Lowest level of a quantum-well structure with 350 meV barriers

In this cross-section the outer rectangles reach to infinity. The inner columns are 8, 5 and 6 nm wide, and the inner rows, from the top, 8 and 8 nm high.

  1   [2]  [3]   4    5
  6   [7]  [8]  [9] [10]
 11  [12] [13] [14]  15
 16  [17]  18   19   20

Brackets mark the well material, with V = 0 and effective mass m = 0.067. Elsewhere V = 350 meV and m = 0.1. Bound the lowest level E of −∇·c∇ + V in the plane, where c = (38.1/m) meV·nm², and its binding energy below the continuum of the quantum wells. Where is the coarse lower bound's slack?

Bounds, including those on the binding energy, are rounded outwards (lower ones down, upper ones up). Gaps and binding energies come from the printed bounds.

In meV and nm, c = 568.7 in the well and 381.0 outside. Motion along any one column or row costs at least that line's one-dimensional lowest level ε.

line | well widths | ε ≥
column 1, 6, 11, 16 | no well | 350
column 2, 7, 12, 17 | unbounded | 0
column 3, 8, 13, 18 | unbounded | 0
column 4, 9, 14, 19 | 16 nm | 15.3
column 5, 10, 15, 20 | 8 nm | 45.3
row 1, 2, 3, 4, 5 | 13 nm | 21.6
row 6, 7, 8, 9, 10 | unbounded | 0
row 11, 12, 13, 14, 15 | 19 nm | 11.4
row 16, 17, 18, 19, 20 | 8 nm | 45.3

The outermost lines put the continuum's edge between 21.6094 and 21.6095. With ε as the potential along the other axis, and the smaller c throughout, the adiabatic bound is E ≥ 10.1 by columns and 10.4 by rows. Hard walls around a 13 nm strip give E ≤ 568.7×π²/169 ≤ 33.3, too high to show binding.

Hersch's method gives each shared border its own number p, and adds p∫ψ² over that border to the energy on one side and −p∫ψ² on the other, which changes nothing in total. Each rectangle then separates into intervals with these Robin coefficients at their ends (c∂ψ/∂n + pψ = 0), and E is at least the lowest rectangle's level. The table gives each interval's two coefficients and its ground state, with rounded constants and coordinates measured within the rectangle, and adds up the exact levels, each rounded down.

rectangle | x ends: ground state | y ends: ground state | level ≥
1 | (open, −354): exp(0.929x) | (−16, open): exp(−0.0420y) | 350 − 329.0 − 0.7 = 20.3
2 | (354, 24): sin(0.187x + 0.29) | (−28, open): exp(−0.0492y) | 19.9 − 1.4 = 18.5
3 | (−24, 290): sin(0.198(5−x) + 0.37) | (−46, open): exp(−0.0809y) | 22.3 − 3.8 = 18.5
4 | (−290, 2): cosh(0.761(6−x) + 0.0069) | (−204, open): exp(−0.535y) | 350 − 220.9 − 109.3 = 19.8
5 | (−2, open): exp(−0.00525x) | (−354, open): exp(−0.929y) | 350 − 0.1 − 329.0 = 20.9
6 | (open, −356): exp(0.934x) | (14, 16): cos(0.0967y − 0.36) | 350 − 332.7 + 3.5 = 20.8
7 | (356, −12): sin(0.150x + 0.23) | (22, 28): cos(0.102y − 0.36) | 12.7 + 5.8 = 18.5
8 | (12, 50): cos(0.141x − 0.15) | (18, 46): cos(0.112y − 0.27) | 11.3 + 7.1 = 18.4
9 | (−50, 108): sin(0.0158(6−x) + 0.083) | (36, 204): sin(0.180(8−y) + 0.47) | 0.1 + 18.4 = 18.5
10 | (−108, open): exp(−0.190x) | (202, 354): sin(0.263(8−y) + 0.40) | −20.6 + 39.3 = 18.7
11 | (open, −356): exp(0.934x) | (46, −14): sin(0.0702y + 0.53) | 350 − 332.7 + 1.8 = 19.1
12 | (356, −6): sin(0.157x + 0.25) | (104, −22): sin(0.0885y + 0.45) | 14.0 + 4.4 = 18.4
13 | (6, 38): cos(0.120x − 0.088) | (302, −18): sin(0.136y + 0.25) | 8.1 + 10.5 = 18.6
14 | (−38, 292): sin(0.144(6−x) + 0.27) | (372, −36): sin(0.110y + 0.17) | 11.7 + 6.9 = 18.6
15 | (−292, open): exp(−0.766x) | (38, −202): cosh(0.530y + 0.19) | 350 − 223.8 − 107.2 = 19.0
16 | (open, −352): exp(0.924x) | (open, −46): exp(0.121y) | 350 − 325.3 − 5.6 = 19.1
17 | (352, 182): sin(0.258x + 0.40) | (open, −104): exp(0.183y) | 37.9 − 19.1 = 18.8
18 | (−182, −56): cosh(0.491(5−x) − 0.31) | (open, −302): exp(0.793y) | 350 − 91.9 − 239.4 = 18.7
19 | (56, 352): sin(0.289(6−x) + 0.30) | (open, −372): exp(0.976y) | 350 + 31.9 − 363.3 = 18.6
20 | (−352, open): exp(−0.924x) | (open, −38): exp(0.0997y) | 350 − 325.3 − 3.8 = 20.9

Hence E ≥ 18.4, set by rectangles 8 and 12. Subdividing tightens this. Each row below uses the optimal p on its grid for the lower bound, and Rayleigh–Ritz with piecewise biquadratic functions for the upper one. Those end in exponential tails.

parts per inner side | per open side | numbers p | lower | upper | gap/binding | time
1 | 1 | 31 | 18.61 | 20.95 | 105% | 6 ms
2 | 2 | 142 | 19.16 | 19.53 | 17% | 20 ms
4 | 4 | 604 | 19.316 | 19.393 | 3.5% | 60 ms
8 | 8 | 2488 | 19.362 | 19.381 | 0.85% | 0.4 s
16 | 17 | 10676 | 19.3754 | 19.3801 | 0.21% | 4.0 s

It binds by 2.2293 to 2.2341 meV (the table divides by the first), where the adiabatic bound allows 11.3 and the certificate 3.3.

With undivided rectangles, the best p makes all 20 levels equal, and their Lagrange multipliers act as probabilities. On the best trial state the 20 inequalities have a total slack of 19.3801 − 18.61 ≈ 0.77. The shares, uncertified, are:

rectangle | multiplier | trial probability | slack
7 | 16.6% | 18.6% | 1.7%
8 | 17.8% | 17.9% | 13.7%
2 | 18.4% | 17.9% | 2.6%
12 | 9.5% | 10.1% | 5.2%
13 | 9.8% | 10.0% | 2.3%
3 | 9.8% | 9.6% | 10.7%
9 | 9.3% | 8.2% | 10.1%
14 | 5.1% | 4.8% | 2.3%
10 | 1.6% | 1.1% | 2.6%
17 | 1.2% | 0.9% | 3.4%
4 | 0.3% | 0.3% | 33.0%
18 | 0.1% | 0.1% | 5.3%
15 | 0.1% | 0.1% | 6.4%
the other seven together | 0.4% | 0.4% | 0.7%